Three spin-½ fermions in a quartic double well, in one dimension

Three spin-½ fermions (ħ = m = 1) move in the continuum on the whole line, in the potential v(x) = 0.25x⁴ − 1.5x² + 0.2x. They have the Gaussian repulsion w(r) = exp(−r²). E is the lowest doublet, and E′ the lowest quartet.

Bounds, including those on v, orbital energies and Onsager's cost, are rounded outwards (lower ones down, upper ones up); a tiny safety margin can shift even round values. Tabulated gaps and the percentage recovered come from the printed numbers.

Cutting the line at ±4 with Neumann conditions can only lower E, and v ≥ 39.199 outside. With one, two or three particles out there, their repulsion dropped and the rest bounded as below, the energy is at least −2.297 + 39.199 = 36.902, −1.435 + 2 × 39.199 = 76.963 or 3 × 39.199 = 117.597. So a lower bound for |x| < 4 holds on the whole line, up to 36.902.

Inside the cuts, orbitals 1 to 5 have energies of at least −1.435, −0.835, 0.331, 1.238, 2.545. Dropping w gives E ≥ −2 × 1.435 − 0.835 = −3.705.

Onsager: w is positive definite, so the three particles with countercharges 0.7, 1 and 0.9 at −2, −1.25 and 1.5 have energy ≥ 0, self-terms included. In place of their repulsion, v gains 0.7w(|x + 2|) + w(|x + 1.25|) + 0.9w(|x − 1.5|), at a cost of ½(3 + 0.7² + 1² + 0.9²)w(0) + 0.7w(0.75) + 0.9w(2.75) + 0.63w(3.5) ≤ 3.050. The new levels inside the cuts give E ≥ −2 × 0.228 − 0.069 − 3.050 = −3.575, recovering 18% of w's effect (about 0.716).

A preliminary trial state gives E ≤ −2.98. Bazley's inequality w ≥ P[P(w + c)⁻¹P]⁻¹P − c holds for any projection P and shift c > 0. If P keeps the orbital products with energy under the cutoff −2.98 + 3c, all others stay at or above −2.98, and a finite matrix gives the bound. Projected singly, the pairs in the orbitals (1,1,2), even or odd under exchange, would trade means for harmonic means:
pair | number | ⟨w⟩ | 1/⟨1/(w + 0.3)⟩ − 0.3
(1,1) even | 1 | 0.701 | 0.576
(1,2) odd | 1.5 | 0.024 − 0.010 ≈ 0.014 | 0.008
(1,2) even | 0.5 | 0.024 + 0.010 ≈ 0.034 | 0.014
First order is about −3.705 + 0.701 + 1.5 × 0.014 + 0.5 × 0.034 ≈ −2.966. The cutoff −2.08 keeps three doublets and gives −3.090. The best trial state's main configurations in the first eight orbitals have these uncertified weights.
orbitals | energy | in that matrix's lowest state | in the best trial state
(1,1,2) | −2 × 1.435 − 0.835 = −3.705 | 0.9980 | 0.9905
(1,1,3) | −2 × 1.435 + 0.331 = −2.539 | 0.0018 | 0.0028
(1,2,3) | −1.435 − 0.835 + 0.331 = −1.939 | left out | 0.0017
(2,3,3) | −0.835 + 2 × 0.331 = −0.173 | left out | 0.0014
(1,2,5) | −1.435 − 0.835 + 2.545 = 0.275 | left out | 0.0009
(1,2,2) | −1.435 − 2 × 0.835 = −3.105 | 0.0001 | 0.0008
(2,3,4) | −0.835 + 0.331 + 1.238 = 0.734 | left out | 0.0006
all others | – | 0.0001 | 0.0013

Rayleigh–Ritz with walls at ±4 gives upper bounds, and gaps are relative to w's effect, 0.716.
c | cutoff | Neumann states | lower | upper | gap | time
0.3 | −2.08 | 3 | −3.09 | −2.96 | 18% | 40 ms
0.7 | −0.88 | 9 | −3.035 | −2.972 | 8.8% | 50 ms
1.5 | 1.52 | 24 | −2.998 | −2.984 | 2.0% | 50 ms
3 | 6.02 | 72 | −2.98916 | −2.98835 | 0.11% | 60 ms
7 | 18.02 | 330 | −2.9885948 | −2.9885891 | 0.00080% | 0.16 s
So −2.9885948 ≤ E ≤ −2.9885891. Even without w, the enclosures of the orbital energies would leave a gap of 2.8×10⁻⁶. The trial state has ⟨Σw⟩ ≈ 0.691 and largest natural occupations 1.995, 1.000, 0.005, under 0.001.

The same method encloses the other state.
state | bound without w (inside the cuts) | main orbitals and weight | lower | upper | minus E
lowest quartet | −1.939 | (1,2,3), over 99% | −1.5913169 | −1.5913134 | [1.3972722, 1.3972814]

Other repulsions give:
w | E | E′ − E
0.1 exp(−r²) | [−3.63021, −3.63019] | [1.72848, 1.72851]
0.25 exp(−r²) | [−3.52062, −3.52061] | [1.67233, 1.67236]
0.5 exp(−r²) | [−3.34030, −3.34028] | [1.57953, 1.57956]
1.5 exp(−r²) | [−2.64981, −2.64979] | [1.22073, 1.22076]